Inner projections for two particles on a 3-sphere, with van der Waals repulsion

Two spin-½ fermions on the surface of a 3-sphere in ℝ⁴ have H = −½(∇₁² + ∇₂²) + V, with V = 80/r⁶ along the chord r, for unit radius. E is the lowest level of symmetry ³P°, whose states are functions of r times z₁ − z₂.

Bounds are rounded outwards (lower ones down, upper ones up). Gaps come from the printed numbers.

Write the state as f(r) times the free state with orbital momenta 0 and 1. On f, H = 3/2 + K + V, and means ⟨…⟩ have the weight r⁴(4 − r²)^(1/2) on [0, 2]. Here Krᵏ = ¼k(k + 6) rᵏ − k(k + 3) rᵏ⁻², so Kr = −4/r + (7/4)r and Kr² = −10 + 4r². Its levels are 0, 4, 10, … ⟨Krᵏ⟩ = 0 and ⟨r⟩ = μ = (512/105)/π ≈ 1.552140 give ⟨r⁻¹⟩ = (7/16)μ, ⟨r²⟩ = 5/2, ⟨r³⟩ = (8/3)μ, ⟨r⁴⟩ = 7, ⟨r⁵⟩ = (256/33)μ, ⟨r⁶⟩ = 21, ⟨r⁷⟩ = (10240/429)μ, ⟨r⁸⟩ = 66, ⟨r⁹⟩ = (32768/429)μ and ⟨r¹⁰⟩ = 429/2.

Schwarz's inequality gives V ≥ |g⟩⟨g|/⟨g²/V⟩ for any g. Choosing g = (K − ε)f makes this weaker repulsion solvable: it lifts as many of K's levels above ε as the quadratic form G = ⟨fg⟩ + ⟨g²/V⟩ has negative directions. Try f = 1, with Kf = 0 and 1/V = r⁶/80:
⟨r⁶f²⟩ = ⟨r⁶⟩ = 21.
So G = (21/80)ε² − ε, negative from 0 to 3.810. Hence E − 3/2 ≥ 3.809.

At ε = 3.992, one level must be lifted:
f = 1 − 2.21r + 1.24r²
g = 8.84/r − 16.392 + 4.95482r + 0.00992r²
⟨fg⟩ ≈ ⟨8.84/r − 35.9284 + 52.14274r − 31.26631r² + 6.122054r³ + 0.0123008r⁴⟩ ≈ −1.73294
⟨g²/V⟩ ≈ ⟨0.97682r⁴ − 3.622632r⁵ + 4.453736r⁶ − 2.028293r⁷ + 0.3028128r⁸ + 0.001228795r⁹ + 1.230080×10⁻⁶r¹⁰⟩ ≈ 1.73255.
G ≈ −0.00039 < 0, so E − 3/2 ≥ 3.992. Bazley's projection on 1, 2, 4, 8 and 16 of K's eigenfunctions gives 3.809, 3.876, 4.0058, 4.007035 and 4.007048572.

Building f from the first n of 1, r, r², …, with Rayleigh–Ritz in r, r², r³, …, encloses E − 3/2. Gaps are relative to V's shift of this level, about 4.01.
n | lower | upper | gap | time
2 | 3.81 | 5.20 | 35% | 10 ms
3 | 3.992 | 4.061 | 1.7% | 10 ms
4 | 3.999 | 4.027 | 0.70% | 20 ms
6 | 4.0065 | 4.0085 | 0.050% | 20 ms
8 | 4.00700 | 4.00721 | 0.0052% | 30 ms
12 | 4.0070482 | 4.0070511 | 7.2×10⁻⁵% | 60 ms
16 | 4.007048564 | 4.007048603 | 9.7×10⁻⁷% | 0.12 s
So, with Bazley's lower bound, 5.507048572 ≤ E ≤ 5.507048603.